The one-electron bond of charges 0.6 and 0.6, over all distances

In atomic units and in the continuum, h = −∇²/2 − 0.6/r₁ − 0.6/r₂ has the ground-state energy ε when its centres are fixed R apart. Bound E, the least value of ε + 0.36/R.

Final and intermediate bounds are rounded outwards (lower ones down, upper ones up), with their coefficients and those of P rounded in the safe direction. The gap comes from the printed bounds.

1. Local energies at a few distances. Put ξ = (r₁ + r₂)/R, η = (r₂ − r₁)/R, x = η² and ψ = (ξ + c)^σ·e^(−pξ)P(x), with σ = 1.2R/(2p) − 1. Then hψ/ψ + 2p²/R² = (GP/P − f)/(2r₁r₂), where y = 1/(ξ + c),
f = σ[2pc + σ + 1 − 2(p(c² − 1) + cσ)y + (σ − 1)(c² − 1)y²] and GP = (1 − x)(p²P − 2P′ − 4xP″) + 4xP′.
By Barta's inequality, P > 0 and GP ≥ P·max f prove that h is at least −2p²/R². P comes from the power series, and a polynomial is nonnegative on [0, 1] if its coefficients' running sums are.
R = 1.2, p = 0.646: σ = 1.44/1.292 − 1 ≈ 0.11455, and c = 0.94 gives f ≤ 0.2668 − 0.0074y + 0.0119y² ≤ 0.2668 for 0 < y ≤ 1/1.94. P = 1 + 0.075x has GP − 0.2668P = 0.000516 + 0.0439727x − 0.0312987x² ≥ 0. So R²ε ≥ −0.834632.
R = 1.5, p = 0.782: σ = 1.8/1.564 − 1 ≈ 0.15090, and c = 0.93 gives f ≤ 0.3932 − 0.0104y + 0.0174y² ≤ 0.3932 for 0 < y ≤ 1/1.93. P = 1 + 0.1091x has GP − 0.3932P = 0.000124 + 0.0668951484x − 0.0667172684x² ≥ 0. So R²ε ≥ −1.223048.
R = 2, p = 0.997: σ = 2.4/1.994 − 1 ≈ 0.20361, and c = 0.92 gives f ≤ 0.6186 − 0.0139y + 0.0250y² ≤ 0.6186 for 0 < y ≤ 1/1.92. P = 1 + 0.187x has GP − 0.6186P = 0.001409 + 0.198192483x − 0.185879683x² ≥ 0. So R²ε ≥ −1.988018.
R = 2.8, p = 1.3: σ = 3.36/2.6 − 1 ≈ 0.29231, and c = 0.9 gives f ≤ 1.062 − 0.009y + 0.040y² ≤ 1.069 for 0 < y ≤ 1/1.9. P = 1 + 0.31x + 0.03x² has GP − 1.069P = 0.001 + 0.00251x + 0.09473x² − 0.0507x³ ≥ 0. So R²ε ≥ −3.38.
R = 3.9, p = 1.68: σ = 4.68/3.36 − 1 ≈ 0.39286, and c = 0.9 gives f ≤ 1.736 − 0.027y + 0.046y² ≤ 1.736 for 0 < y ≤ 1/1.9. P = 1 + 0.543x + 0.085x² has GP − 1.736P = 0.0004 + 0.0055152x + 0.2597808x² − 0.239904x³ ≥ 0. So R²ε ≥ −5.6448.
R = 5.4, p = 2.16: σ = 6.48/4.32 − 1 = 0.5, and c = 0.9 gives f ≤ 2.694 − 0.039y + 0.048y² ≤ 2.694 for 0 < y ≤ 1/1.9. P = 1 + 0.9858x + 0.266x² has GP − 2.694P = 0.00080328x + 1.24509712x² − 1.2410496x³ ≥ 0. So R²ε ≥ −9.3312.

2. Between them. R²ε is concave, since in units of R the operator R²h is linear in R. So it lies above its chords, and for U = ε + 0.36/R:
R ≤ 0.92: the united atom gives R²ε ≥ −0.72R², and U ≥ −0.3287.
0.92 to 1.2: R²ε ≥ 0.1306 − 0.8044R, so U ≥ 0.1306/R² − 0.4444/R ≥ −0.3288, with the minimum at R = 0.92.
1.2 to 1.5: R²ε ≥ 0.7191 − 1.2948R, so U ≥ 0.7191/R² − 0.9348/R ≥ −0.3036, with the minimum at R = 1.5.
1.5 to 2: R²ε ≥ 1.0719 − 1.5300R, so U ≥ 1.0719/R² − 1.17/R ≥ −0.3193, with the minimum at R ≈ 1.83.
2 to 2.8: R²ε ≥ 1.4919 − 1.7400R, so U ≥ 1.4919/R² − 1.38/R ≥ −0.3192, with the minimum at R ≈ 2.16.
2.8 to 3.9: R²ε ≥ 2.3852 − 2.0590R, so U ≥ 2.3852/R² − 1.699/R ≥ −0.3026, with the minimum at R ≈ 2.81.
3.9 to 5.4: R²ε ≥ 3.9398 − 2.4576R, so U ≥ 3.9398/R² − 2.0976/R ≥ −0.2789, with the minimum at R = 3.9.
R ≥ 5.4: ε rises with R (Lieb and Simon), so U ≥ −9.3312/5.4² = −0.32.
The least of these gives E ≥ −0.3288.

3. A trial state at R = 2. Take e^(−0.92ξ)Y with Y = 1 + 0.2η². The volume element is (ξ² − η²)dξ dη. So for charges Z₁ and Z₂ and a decay rate w in ξ, ⟨h⟩ = 2⟨w²(ξ² − 1) + (1 − η²)Y′²/Y² − R(Z₁ + Z₂)ξ − R(Z₁ − Z₂)η⟩/(R²⟨ξ² − η²⟩), with separate averages over ξ and η. The weight e^(−1.84ξ) on ξ > 1 gives ⟨ξ⟩ = 71/46 and ⟨ξ²⟩ = 2833/1058. Also
Y² = 1 + 0.4η² + 0.04η⁴ and (1 − η²)Y′² = 0.16η² − 0.16η⁴.
The weight Y² has mean 428/375 on |η| < 1, and gives ⟨η²⟩ = 275/749 and ⟨(1 − η²)Y′²/Y²⟩ = 2/107. So
⟨h⟩ ≈ 2(0.92²·1.6777 + 0.018692 − 2.4·1.5435)/(2²(2.6777 − 0.36716)), and ⟨h⟩ ≤ −0.4902. Hence E ≤ −0.4902 + 0.36/2 = −0.3102.

Result: −0.3288 ≤ E ≤ −0.3102. The gap is 14.3% of the trial state's bond energy, 0.1302. Numerical separation gives −0.3104 (uncertified), 0.0184 above the lower bound and 0.0002 below the upper. Against the separated limit −0.18, the bond is worth between 0.1302 and 0.1488. The weakest stretch starts at R = 0.92.